Casimir bounds for Ni₆Fe₂ as an 8-site fragment of the simple cubic lattice

Sites 1, 2, 3, 5, 6, 8 are Ni²⁺ (s = 1); sites 4, 7 are Fe³⁺ (s = 5/2). H = Σ J Sᵢ·Sⱼ over 10 bonds (model values, cm⁻¹):
J = 20 on 4–7
J = 10 on 1–4, 2–7, 3–4, 4–5, 6–7, 7–8
J = −4 on 1–2, 3–6, 5–8
Bound E₀, the lowest of its 26,244 energies, by splitting H into solvable pieces.

Bounds are rounded outwards (lower ones down, upper ones up). Gaps, the slack and its shares come from the printed numbers.

If H is a sum of pieces, E₀ is at least the sum of their lowest eigenvalues. S(A) sums the spins on the sites A, so S(A)² = Σ s(s+1) + 2Σ Sᵢ·Sⱼ. Two such spins of sizes a and b, coupled to c (written a ⊗ b → c), have S(A)·S(B) = [c(c+1) − a(a+1) − b(b+1)]/2. Images are under the 12 symmetries generated by (3 5)(6 8), (1 2)(3 6)(4 7)(5 8) and (1 3)(2 6).

Minimizing each bond, E₀ ≥ −3×4×1×1 − 6×10×1×(5/2 + 1) − 20×(5/2)×(5/2 + 1) = −397. That would need S₄·S(1,3,5,7) = −3×3.5 − 8.75 = −19.25, below its minimum −16.25.

A star is a site with some of its neighbours. A linear program shares the couplings among stars:
  10 S₄·S(1,3,5,7) ≥ −10×(5/2)×(11/2 + 1) = −162.5; likewise S₇·S(2,4,6,8)
  −4 S₁·S₂ ≥ −4×1×1 = −4; likewise S₃·S₆ and S₅·S₈
Pairs in several pieces get their full J: 2×10 = 20 on 4–7 (and pairs equivalent by symmetry). So E₀ ≥ −2×162.5 − 3×4 = −337. Bicliques such as S(1,7)·S(2,4) gain nothing.

S(A)², S(B)² and S(A)·S(B) commute, so mixed pieces are solvable too, bonded or not:
  7.6 S₄·S(1,3,5,7) + 0.6 S(1,3,5,7)² is least at 5/2 ⊗ 11/2 → 3: 7.6×(−16.25) + 0.6×35.75 = −102.05 [2 images]
  0.8 S₄·S(1,3,7) + 0.2 S(1,3,7)² is least at 5/2 ⊗ 9/2 → 2: 0.8×(−13.75) + 0.2×24.75 = −6.05 [6 images]
  −2 S₁·S(2,7) + 0.4 S(2,7)² is least at 1 ⊗ 5/2 → 7/2: −2×2.5 + 0.4×8.75 = −1.5 [6 images]
  −1.6 S₁·S₃ ≥ −1.6×1×1 = −1.6; likewise S₁·S₅, S₂·S₆, S₂·S₈, S₃·S₅ and S₆·S₈
Pairs in several pieces get their full J: −2×2 = −4 on 1–2; 1.2 + 0.4 − 1.6 = 0 on 1–3; 7.6 + 3×0.8 = 10 on 1–4; 1.2 + 2×0.4 − 2 = 0 on 1–7; 2×7.6 + 6×0.8 = 20 on 4–7 (and pairs equivalent by symmetry). Subtract the squares' s(s+1) terms, 4.8×8.75 + 8.4×2 = 58.8. So E₀ ≥ −2×102.05 − 6×6.05 − 6×1.5 − 6×1.6 − 58.8 = −317.8.

Any state's mean energy bounds E₀ from above. A collinear state with 2, 4, 6, 8 down frustrates 1–2, 3–6, 5–8 and gives −125 − 6×25 + 3×4 = −263. In a coupled state Sᵢ acts as gᵢS(A) (projection theorem), with g = 1 at first. Joining A to B adds the energy K times the product S(A)·S(B), where K = Σ J gᵢgⱼ over the bonds between them:
  Align S(1,3,5,7) to 11/2: g = 2/11 for s = 1 and 5/11 for s = 5/2.
  Align S(2,4,6,8) to 11/2: g = 2/11 for s = 1 and 5/11 for s = 5/2.
  S(1,3,5,7) with S(2,4,6,8), 11/2 ⊗ 11/2 → 0: product (0 − 35.75 − 35.75)/2 = −35.75, K = −3×4×(2/11)×(2/11) + 6×10×(2/11)×(5/11) + 20×(5/11)×(5/11) = 1052/121, energy −3419/11.
So E₀ ≤ −3419/11, with S = 0.

method | certified E₀ | relative gap to −311.720
10 bonds | ≥ −397.00 | 27%
+ 28 stars | ≥ −337.00 | 8.1%
+ 3 bicliques | ≥ −337.00 | 8.1%
20 pieces as above | ≥ −317.80 | 2.0%
SDP, ⟨O†O⟩ ≥ 0 for O linear in the spins (6 moments, <0.1 s) | ≥ −402.00 | 29%
SDP, O quadratic (59 moments, 0.1 s) | ≥ −311.796 | 0.024%
collinear | ≤ −263.00 | 16%
coupled | ≤ −310.81 | 0.29%
diagonalization (blocks ≤ 595, 0.3 s) | −311.721 to −311.720 | 0

Uncertified ⟨Sᵢ·Sⱼ⟩, averaged over images, in the ground state (coupled state in brackets): −1.02 (−1.18) on 1–2, −2.95 (−2.95) on 1–4, −7.34 (−7.39) on 4–7. The last split's slack, −311.72 + 317.8 = 6.08, divides among its pieces by how far their means in that state (from unrounded correlations) exceed their minima:
piece | mean | minimum | share with images
−2 S₁·S(2,7) + 0.4 S(2,7)² | −0.984 | −1.5 | 51%
0.8 S₄·S(1,3,7) + 0.2 S(1,3,7)² | −5.67 | −6.05 | 38%
7.6 S₄·S(1,3,5,7) + 0.6 S(1,3,5,7)² | −101.80 | −102.05 | 8%
−1.6 S₁·S₃ | −1.569 | −1.6 | 3%

Diagonalization finds S = 0 for the ground state. It puts other total spins, led by 1, above −309.52, so at least 2.2 cm⁻¹ higher.